Density-matrix conditions for p-xylylene in the extended Hubbard model

The molecule is C₈H₈, with the SMILES C=C1C=CC(=C)C=C1. Its eight carbons, numbered in that order, have one π orbital each, and the eight bonds are 1–2–3–4–5–6, 7–8, 2–8 and 5–7. The Hamiltonian is H = −t Σ hᵢⱼ + U Σ nᵢ↑nᵢ↓ + V Σ (nᵢ − 1)(nⱼ − 1), where hᵢⱼ = Σσ (c†ᵢσ cⱼσ + h.c.) hops along a bond. Here t = 1, U = 3 and V = 1 on the bonds, so energies are in units of t.

We bound E₀, the lowest energy of this finite lattice model with eight π electrons and any spin, by minimizing ⟨H⟩ under conditions that every two-electron density matrix obeys. The dual solutions are verified in interval arithmetic.

Bounds are rounded outwards (lower ones down, upper ones up). Gaps, gains and their percentages come from the printed numbers.

The Hückel levels are ±2.170, ±1.481, ±1 and ±0.311, so eight free electrons close a shell below a gap of 0.622. The best determinant found, which breaks spin symmetry with |n↑ − n↓| up to 0.73, gives E₀ ≤ −5.884 and a Lanczos vector of spin 0 over 4900 determinants gives E₀ ≤ −6.495, a correlation energy of 0.611.

Averaged over spin rotations and the four permutations of the atoms that preserve H, the one- and two-electron density matrices have 334 distinct entries, which fix ⟨H⟩ and are tied by ⟨Σnᵢ⟩ = 8 and ⟨c†c(Σnᵢ − 8)⟩ = 0. Condition D asks for ⟨A†A⟩ ≥ 0 for every combination A of products cc, which gives blocks of 36 singlet and 28 triplet pairs. Alone, it lets all 28 electron pairs take the ground state of two electrons with the one-body terms divided by 7, after the products of charges are expanded. That energy is at least −1.2066 for a singlet and −1.1966 for a triplet, so E₀ ≥ 8 + 28×(−1.2066) = −25.7848. This puts 4.63 electrons in one orbital.

Q does the same for c†c†, and G for c†c less a constant, with 64 charge and 64 spin operators. T1 and T2 ask for ⟨A†A + AA†⟩ ≥ 0 with A made of ccc or of c†cc, in which three-electron terms cancel; T2 has 512 spin-½ and 224 spin-3/2 operators. Symmetry splits the blocks further.

conditions | largest block | seconds | E₀ ≥ | gap/correlation energy
DQ | 14 | 0.3 | −8.848 | 385%
DG | 20 | 0.7 | −6.674 | 29%
DQG | 20 | 0.8 | −6.660 | 27%
DQG + T1 | 47 | 2.5 | −6.557 | 10%
DQG + T2 terms within a bond | 20 | 0.9 | −6.660 | 27%
DQG + T2 terms on any two atoms | 54 | 1.4 | −6.620 | 20%
DQG + T1 + T2 | 144 | 17 | −6.530 | 5.7%

The optima found violate the missing conditions by these lowest eigenvalues, for A with a unit vector of coefficients over distinct products of spin orbitals.

optimum | Q (singlet, triplet) | G (charge, spin) | T1 (spin ½, 3/2) | T2 (spin ½, 3/2)
D | −2.9, −2.9 | −11, −14 | −3.0, −3.0 | −14, −14
DQ | imposed | −1.5, −0.37 | −0.35, −0.35 | −1.5, −0.50
DG | −0.030, −0.0059 | imposed | −0.032, −0.015 | −0.043, −0.024
DQG | imposed | imposed | −0.019, −0.012 | −0.030, −0.019
DQG + T1 | imposed | imposed | imposed | −0.0055, −0.0041

A most violated T2 operator at the DQG optimum has 0.1%, 27.0% and 72.9% of its weight on one, two and three atoms. Of the 0.130 that T1 and T2 gain together, T1 alone brings 79% and T2 within bonds 0%. Taking one block out of DQG lowers its unrounded bound by 2.120 for G's charge block, 0.157 for G's spin block, 0.009 for D's singlets, 0.009 for Q's singlets, 0.002 for D's triplets and 0.002 for Q's triplets. Some of the uncertified optimal moments compare with the symmetry-averaged trial state's as follows.

moment | DQ | DQG | all five | trial state
⟨n₁↑n₁↓⟩ | 0.074 | 0.109 | 0.117 | 0.120
⟨n₂↑n₂↓⟩ | 0.110 | 0.174 | 0.187 | 0.189
⟨n₃↑n₃↓⟩ | 0.100 | 0.158 | 0.168 | 0.170
⟨h₁₂⟩ | 0.823 | 1.306 | 1.351 | 1.371
⟨h₂₃⟩ | 0.606 | 0.880 | 0.853 | 0.843
⟨h₃₄⟩ | 0.923 | 1.452 | 1.494 | 1.510
⟨S₁·S₂⟩ | −0.237 | −0.339 | −0.333 | −0.335
⟨S₂·S₃⟩ | −0.142 | −0.152 | −0.128 | −0.122
⟨S₃·S₄⟩ | −0.267 | −0.364 | −0.367 | −0.370
natural occupation 3 | 1.594 | 1.897 | 1.905 | 1.910
natural occupation 4 | 1.589 | 1.653 | 1.681 | 1.696
natural occupation 5 | 0.411 | 0.347 | 0.319 | 0.304
natural occupation 6 | 0.406 | 0.103 | 0.095 | 0.090

As the electron number N varies, the first three rungs give these lower bounds.

N | best determinant | trial spin | E₀ ≤ | DQ | DG | DQG | last gap/correlation energy
6 | −6.887 | 0 | −7.425 | −8.828 | −7.673 | −7.619 | 36%
7 | −6.726 | 1/2 | −7.269 | −9.243 | −7.571 | −7.543 | 50%
8 | −5.884 | 0 | −6.495 | −8.848 | −6.674 | −6.660 | 27%
9 | −3.726 | 1/2 | −4.269 | −6.243 | −4.715 | −4.543 | 50%
10 | −0.887 | 0 | −1.425 | −2.828 | −1.931 | −1.619 | 36%